Seven quantum particles joined as a network of 7 bonds: bounds from springs

Seven distinguishable particles of mass 1 move in the three-dimensional continuum at zero total momentum. They are bonded along 12, 13, 15, 16, 34, 47, 67, and H = Σpᵢ²/2mᵢ + Σ_bonds v(r), with ħ = 1. Bound the ground-state energy E for v = −1/r and v = r^(3/2).

Bounds are rounded outwards (lower ones down, upper ones up), and the constants in their formulas in the safe direction. Percentages come from the printed numbers.

If the kinetic energy is at least Σap², with each p conjugate to its bond, then E is at least the sum of the lowest levels e(a) of ap² + v. The naive split divides each particle's 1/2m equally among its bonds. Any springs kr²/2 on the bonds give a split that wastes nothing: if their ground state has ⟨r²⟩ = (3/2)D on a bond, then a = kD²/2 and p = Σₗ⟨rₗ·r⟩pₗ/⟨r²⟩ (optimized Hall–Post). In the tables D, a and e are rounded down in turn, and sums count each bond of a row. For k = 1 the normal modes' z = ω² solve (z − 1)(z² − 5z + 5)(z³ − 8z² + 16z − 7) = 0, and are 0.609, 1, 1.38, 2.23, 3.62, 5.16, so Σω = ΣD ≈ 8.623.
bonds | naive a | D | a
12, 15 | 1/8 + 1/2 = 5/8 | 1.304266 | 0.850554
13, 16 | 1/8 + 1/4 = 3/8 | 1.165544 | 0.679246
34, 67 | 1/4 + 1/4 = 1/2 | 1.225992 | 0.751528
47 | 1/4 + 1/4 = 1/2 | 1.231073 | 0.757770

For v = −1/r, scaling gives e(a) = −0.25/a. The best springs obey k ∝ 1/D^(3/2), solved by iteration (0.07 s) and rounded.
bond | naive e | e at k = 1 | tuned k | D | a | e
12 (×2) | −0.4000 | −0.2940 | 0.63 | 1.6225 | 0.8292 | −0.3015
13 (×2) | −0.6667 | −0.3681 | 1 | 1.1911 | 0.7093 | −0.3525
34 (×2) | −0.5000 | −0.3327 | 0.88 | 1.2990 | 0.7424 | −0.3368
47 | −0.5000 | −0.3300 | 0.86 | 1.3190 | 0.7480 | −0.3343
Summing over bonds gives E ≥ −3.6334 (naive), −2.3196 (k = 1) and −2.3159 (tuned k). Parabolas α + 0.0306 kr²/2 that touch v lie above it, so envelope theory gives Σα + (3/2)Σω ≤ −3.0881 + 11.7710 × √0.0306, and E ≤ −1.0290. A Gaussian with variances sD has ⟨H⟩ ≤ 2.9428/s − 4.8097/√s, so E ≤ −1.9652 at s = 1.5. Write it as exp(−ρ²/4s). Any function of this hyperradius ρ sees at most −0.65396∇² − 19.541/ρ in 18 dimensions, the operator that reproduces those terms, so E ≤ −2.0204.
Thus −2.3159 ≤ E ≤ −2.0204. Relative to the best upper bound, the three splits fall short by 80%, 15% and 15%, and the envelope misses by 49%. Tuning the springs closes 1% of the gap left at k = 1.

For v = r^(3/2), scaling gives e(a) ≥ 2.70809 a^(3/7). The best springs obey k ∝ 1/D^(1/4), solved by iteration (0.07 s) and rounded.
bond | naive e | e at k = 1 | tuned k | D | a | e
12 (×2) | 2.214 | 2.526593 | 0.97 | 1.323244 | 0.849222 | 2.524896
13 (×2) | 1.778 | 2.294429 | 1 | 1.167421 | 0.681435 | 2.297595
34 (×2) | 2.012 | 2.396054 | 0.99 | 1.231480 | 0.750688 | 2.394906
47 | 2.012 | 2.404563 | 0.99 | 1.236912 | 0.757325 | 2.403958
Summing over bonds gives E ≥ 14.020 (naive), 16.838715 (k = 1) and 16.838752 (tuned k). Parabolas α + 1.35 kr²/2 that touch v lie above it, so envelope theory gives Σα + (3/2)Σω ≤ 2.498 + 12.848 × √1.35, and E ≤ 17.427. A Gaussian with variances sD has ⟨H⟩ ≤ 3.21181/s + 17.6839 s^(3/4), so E ≤ 16.853 at s = 0.445. Functions of its hyperradius see at most −0.713736∇² + 2.04458 ρ^(3/2) in 18 dimensions, so E ≤ 16.850.
Thus 16.838752 ≤ E ≤ 16.850. Relative to the best upper bound, the three splits fall short by 17%, 0.067% and 0.067%, and the envelope misses by 3.4%. Tuning the springs closes under 1% of the gap left at k = 1.